Two-sided Dirac bounds for an inner electron in a screened Er atom

In the continuum in three dimensions (ħ = c = 1, unit mass), the radial Dirac equations are G′ + κG/r = (1 + E − V)F and F′ − κF/r = (1 − E + V)G, with V = −0.496/(r(1 + 0.02r)²). This is a rounded one-electron model for Z = 68, with mc² taken as 511 keV. The less singular solution is taken at r = 0. Bound the lowest level above −1 for κ = −1 (1s1/2), κ = −2 (2p3/2) and κ = 1 (2p1/2). Errors are relative to the binding energy 1 − E.

Bounds are rounded outwards (lower ones down, upper ones up). Errors come from the printed numbers.

Eliminating F shows that Q = ∫[(G′ + κG/r)²/(1 + E − V) + (1 − E + V)G²] dr vanishes on an eigenfunction. Its denominator is positive for E > −1, as V ≤ 0. Completing the square with any guess y(r) for −F/G gives Q ≥ ∫(1 + y²)(L − E)G² dr, where L = V + (1 − y² + y′ − 2κy/r)/(1 + y²). So E ≥ inf L. Since Q falls as E rises, any G with Q < 0 at a trial energy under 1 puts a level below it (Talman's minimax). Averages are taken in G². From a simple start, and with coefficients from convex optimization, each step adds the term that does best and can be rounded and proved in interval arithmetic, with near ties going to the shorter formula. A few of the others, picked by rank, are compared with it, using unrounded and uncertified optima. The tables give L at a few radii, the lower bound's error, and the time to round and prove it. Errors are measured from the middle of a validated node count's interval.

Take κ = −1 (1s1/2). As V ≥ −0.496/r, E ≥ √(1 − 0.496²) ≥ 0.868 (16%).
1. With y = 0.266, L = V + (0.929244 + 0.532/r)/1.070756 ≥ 0.867, tightest at r = ∞.
2. Adding r/(10 + r) removes 95% of the error. That gain would be 99% as large with e^(−0.1r) and 33% with r/√(0.25 + r²). With y = 0.268 − 0.022r/(10 + r), y′ + 2y/r = 0.536/r − 0.044(15 + r)/(10 + r)² and L ≥ 0.88567, tightest at r ≈ 1.7.
3. Adding e^(−0.2r) removes 99% of the error. That gain would be 99.7% as large with r e^(−0.1r) and 43% with r/(1 + r²). With y = 0.2792 − 0.0341r/(10 + r) − 0.013654e^(−0.2r), y′ + 2y/r = 0.5584/r − 0.0682(15 + r)/(10 + r)² + 0.0027308(r − 10)e^(−0.2r)/r and L ≥ 0.886649, tightest at r ≈ 1.1 and 4.0.
4. Adding r/√(25 + r²) removes 73% of the error. That gain would be 56% as large with r e^(−r) and 16% with r/(0.25 + r²). With y = 0.2825 − 0.0358r/(10 + r) − 0.01702e^(−0.2r) − 0.0020615r/√(25 + r²), y′ + 2y/r = 0.565/r − 0.0716(15 + r)/(10 + r)² + 0.003404(r − 10)e^(−0.2r)/r − 0.0020615(75 + 2r²)/(25 + r²)^(3/2) and L ≥ 0.8866593, tightest at r ≈ 1.4 and 4.7.
A node count gives 0.88666311 < E < 0.88666313.
step | L(0.4) | L(1.2) | L(2.4) | L(4.4) | L(8) | error | time
1 | 0.890 | 0.888 | 0.887 | 0.886 | 0.884 | 17% | 20 ms
2 | 0.89126 | 0.88590 | 0.88591 | 0.88714 | 0.88879 | 0.88% | 70 ms
3 | 0.886728 | 0.886650 | 0.886656 | 0.886651 | 0.886786 | 0.012% | 0.2 s
4 | 0.8866641 | 0.8866595 | 0.8866610 | 0.8866596 | 0.8867233 | 0.0034% | 0.3 s
G = r e^(−0.56r) has ⟨V⟩ ≈ −0.259377 and ⟨0.56²/(1.8882 − V)⟩ ≈ 0.147496, whose sum is below −0.1118, so E ≤ 0.8882 (1.4%). G = r^0.87 e^(−0.494r) has ⟨V⟩ ≈ −0.263298388 and ⟨(0.13/r + 0.494)²/(1.886665 − V)⟩ ≈ 0.149963136, whose sum is below −0.113335, so E ≤ 0.886665 (0.0017%). The Schrödinger equation gives about 0.89520, rest mass included, which these bounds exclude even without the node count.

Take κ = −2 (2p3/2). As V ≥ −0.496/r, E ≥ √(1 − (0.496/2)²) ≥ 0.9687 (96%).
1. With y = 0.126, L = V + (0.984124 + 0.504/r)/1.015876 ≥ 0.9687, tightest at r = ∞.
2. Adding 1/(50 + r) removes 99.9% of the error. That gain would be 99.6% as large with e^(−0.02r). With y = 0.0794 + 2.329/(50 + r), y′ + 4y/r = 0.3176/r + 2.329(200 + 3r)/(r(50 + r)²) and L ≥ 0.983987, tightest at r ≈ 10.
3. Adding r e^(−0.05r) removes 99% of the error. That gain would be 99.8% as large with e^(−0.02r). With y = 0.08336 + 2.13039/(50 + r) − 0.000104r e^(−0.05r), y′ + 4y/r = 0.33344/r + 2.13039(200 + 3r)/(r(50 + r)²) + 0.0000052(r − 100)e^(−0.05r) and L ≥ 0.98400912, tightest at r ≈ 6.5 and 15.
A node count gives 0.984009293 < E < 0.984009295.
step | L(3) | L(5.8) | L(9.8) | L(16) | L(30) | error | time
1 | 0.9870 | 0.9856 | 0.9840 | 0.9820 | 0.9788 | 96% | 20 ms
2 | 0.984059 | 0.984010 | 0.983987 | 0.984015 | 0.984206 | 0.14% | 0.1 s
3 | 0.98400959 | 0.98400913 | 0.98400918 | 0.98400914 | 0.98401644 | 0.0011% | 0.2 s
G = r² e^(−0.24r) has ⟨V⟩ ≈ −0.04435549 and ⟨0.24²/(1.984049 − V)⟩ ≈ 0.02840385, whose sum is below −0.015951, so E ≤ 0.984049 (0.25%). G = r^1.88 e^(−0.225r) has ⟨V⟩ ≈ −0.044244000 and ⟨(0.12/r + 0.225)²/(1.9840138 − V)⟩ ≈ 0.028257744, whose sum is below −0.0159862, so E ≤ 0.9840138 (0.028%).

Take κ = 1 (2p1/2).
1. With y = 0.105 − 1.3/(0.5 + r), y′ − 2y/r = −0.21/r + 5.2(1 + 3r)/(r(1 + 2r)²) and L ≥ 0.9779, tightest at r ≈ 5.3 and ∞.
2. Adding 1/(20 + r) removes 94% of the error. That gain would be 98% as large with r/(50 + r). With y = 0.095 − 1.57/(0.5 + r) + 1.03/(20 + r), y′ − 2y/r = −0.19/r + 6.28(1 + 3r)/(r(1 + 2r)²) − 1.03(40 + 3r)/(r(20 + r)²) and L ≥ 0.98186, tightest at r ≈ 9.9.
3. Adding r/√(0.25 + r²) removes 59% of the error. That gain would be 94% as large with r/(1 + r²). With y = −0.39 − 1.554/(0.5 + r) + 0.97/(20 + r) + 0.48514r/√(0.25 + r²), y′ − 2y/r = 0.78/r + 6.216(1 + 3r)/(r(1 + 2r)²) − 0.97(40 + 3r)/(r(20 + r)²) − 0.97028(1 + 8r²)/(1 + 4r²)^(3/2) and L ≥ 0.98201, tightest at r ≈ 2.4 and 8.8.
A node count gives 0.9821134 < E < 0.9821135.
step | L(2) | L(5) | L(8.9) | L(14) | L(20) | error | time
1 | 1.0083 | 0.9780 | 0.9798 | 0.9819 | 0.9828 | 24% | 0.1 s
2 | 0.98303 | 0.98199 | 0.98187 | 0.98194 | 0.98213 | 1.4% | 0.2 s
3 | 0.98212 | 0.98213 | 0.98201 | 0.98213 | 0.98235 | 0.58% | 0.5 s
G = r² e^(−0.26r) has ⟨V⟩ ≈ −0.0490378 and ⟨(3/r − 0.26)²/(1.98245 − V)⟩ ≈ 0.0314783, whose sum is below −0.01755, so E ≤ 0.98245 (1.9%). G = r^1.65 e^(−0.221r) has ⟨V⟩ ≈ −0.05100915 and ⟨(2.65/r − 0.221)²/(1.982133 − V)⟩ ≈ 0.03314148, whose sum is below −0.017867, so E ≤ 0.982133 (0.11%).

Without the node counts, the best bounds above put E(−2) − E(−1) between 49.7428 and 49.7482 keV, and E(1) − E(−2) between −1.024 and −0.958 keV, which fixes the sign of this spin–orbit splitting.